³⁸P in the s1/2–d3/2–f7/2 shell model with a contact force, spin 0

³⁸P is modelled as one proton and nine neutrons outside an inert ²⁸Si core, in the finite basis of the orbits 1s1/2, 0d3/2 and 0f7/2 at ε = 0, 1.3 and 3.6 MeV. They interact only through the contact force −C b³ δ(r₁ − r₂), for oscillator orbitals of length b, with C = 120 MeV for pairs of isospin 0 and 80 MeV for isospin 1. Bound E, the lowest of the 80 levels with spin I = 0 and either parity.

After allowing for any numerical error, bounds are rounded outwards (lower ones down, upper ones up). Gaps come from the printed numbers, and each set of other percentages is rounded to sum to 100%, counting any unlisted rest.

Some diagonal elements of the interaction V, in MeV:
d3/2–d3/2, J = 0…3: −2.67, −2.40, −0.53, −2.40
d3/2–f7/2, J = 2…5: −5.39, −1.80, −1.20, −2.29 (T = 0) and 0, −0.40, 0, −1.27 (T = 1)
f7/2–f7/2, J = 0…7: −3.89, −3.06, −0.93, −1.44, −0.45, −1.37, −0.23, −2.38
Between J = 0 pairs in s1/2, d3/2, f7/2, V ≈ [−3.25, −1.12, −1.43; −1.12, −2.67, −2.96; −1.43, −2.96, −3.89].

Average over all determinants of protons (s1/2)¹, neutrons (s1/2)² (d3/2)⁴ (f7/2)³. Pair counts times means of the unrounded V, isospin 0 then 1, are 1.5·(−4.881) + 1.5·(−3.254) for s1/2–s1/2, 2·(−1.786) + 10·(−0.397) for s1/2–d3/2, 1.5·(−1.607) + 7.5·(−0.357) for s1/2–f7/2, 6·(−0.889) for d3/2–d3/2, 12·(−0.524) for d3/2–f7/2 and 3·(−0.556) for f7/2–f7/2. With Σε = 16, this centroid, taken without regard to spin, is −22.12.

H is the sum over 45 pairs of V + (ε₁ + ε₂)/9, whose lowest eigenvalues, with their (J, T), are at least −6.680 (0⁺, 1), −6.475 (1⁺, 0), −4.844 (2⁻, 0) and −3.875 (1⁺, 0). So E ≥ 45·(−6.680) ≥ −300.60. By Yang's bound one pair state holds at most 10·20/(2·28) = 25/7 pairs, so filling the multiplets gives E ≥ (75/7)·(−6.680) + (75/7)·(−6.475) + (125/7)·(−4.844) + (40/7)·(−3.875) ≥ −249.59.

Minimizing ⟨H⟩ over two-body density matrices that obey necessary conditions gives a lower bound. Coupled to good angular momentum, the matrix has 47 entries, with ⟨I²⟩ = 0 and ⟨T²⟩ ≥ 20. D, Q and G require ⟨O†O⟩ ≥ 0 for O = aa, a†a† and a†a, and T1 and T2 require ⟨O†O + OO†⟩ ≥ 0 for a†a†a† and a†a†a, in blocks labelled by the rank, parity and isospin of O. Where a row's optimum clearly violates a block not yet imposed, one is named. The last row gives up isospin averaging, to fix exactly Z = 1 valence proton.
conditions | blocks, largest size | E ≥ | gap | violated eigenvalue | time
D | 18, 4 | −211.70 | 2647% | G(1⁺, 0): −10 | 30 ms
DQ | 36, 4 | −197.25 | 2445% | G(1⁺, 0): −4.0 | 60 ms
DG | 42, 5 | −42.09 | 275% | Q(2⁺, 0): −0.0062 | 90 ms
DQG | 60, 5 | −42.09 | 275% | T2(3/2⁺, 1/2): −0.28 | 0.1 s
+T1 | 93, 13 | −40.60 | 254% | T2(3/2⁺, 1/2): −0.24 | 0.3 s
+T2 | 132, 38 | −34.46 | 168% | – | 0.6 s
+sharp Z | 144, 76 | −29.31 | 96% | – | 8 s
From above, diagonalization in the better parity sector (1,398 states, 0.6 s) gives −22.45. So −29.31 ≤ E ≤ −22.45 MeV, with the lower bound from the +sharp Z row, whose own certificate isn't printed. Gaps to that upper bound are shares of 7.15 MeV, the depth of V's lowest eigenvalue.

In the trial state, the DQG certificate's squares make up its gap of 19.64 MeV (G 62%, D 37%, Q 1%). Of its 24 G blocks, these matter most. Listed, from unrounded values, are the lowest eigenvalue at the DQ optimum, the MeV lost if the block is dropped, its squares' value in the trial state, and the main transitions in its leading square (where that is well determined).
block | eigenvalue | loss | value | transitions
(1⁺, 0) | −4.00 | 12 | 1.31 | –
(2⁻, 0) | −2.00 | 7.5 | 3.27 | 80% f7/2→d3/2, 20% d3/2→f7/2
(3⁺, 0) | −2.52 | 4.2 | 0.50 | 91% f7/2→f7/2, 9% d3/2→d3/2
(3⁻, 0) | −1.62 | 3.5 | 1.07 | 73% f7/2→s1/2, 13% s1/2→f7/2, 11% d3/2→f7/2
(4⁻, 0) | −1.62 | 1.8 | 1.51 | 85% f7/2→d3/2, 11% d3/2→f7/2, 4% f7/2→s1/2
(5⁺, 0) | −0.62 | 1.1 | 0.44 | 100% f7/2→f7/2
(2⁺, 0) | −3.18 | 0.81 | 0.94 | 66% d3/2→s1/2, 19% s1/2→d3/2, 15% d3/2→d3/2
(5⁻, 0) | −1.27 | 0.53 | 0.78 | 66% f7/2→d3/2, 34% d3/2→f7/2

The orbits' occupations (uncertified), and the number of pairs in the fullest J = 0 isotriplet:
optimum | s1/2 | d3/2 | f7/2 | pairs
DQ | 2.00 | 4.00 | 4.00 | 28.13
DQG | 2.34 | 3.31 | 4.34 | 2.14
+T1 | 2.20 | 3.19 | 4.61 | 2.42
+T2 | 2.67 | 3.52 | 3.81 | 2.21
diagonalization | 2.18 | 3.52 | 4.30 | 1.38

With ⟨H⟩ ≤ −22.45 added, the last rung proves that the lowest state has, on average, 0.52 to 3.01 nucleons in s1/2, 1.23 to 5.01 in d3/2 and 2.99 to 6.14 in f7/2.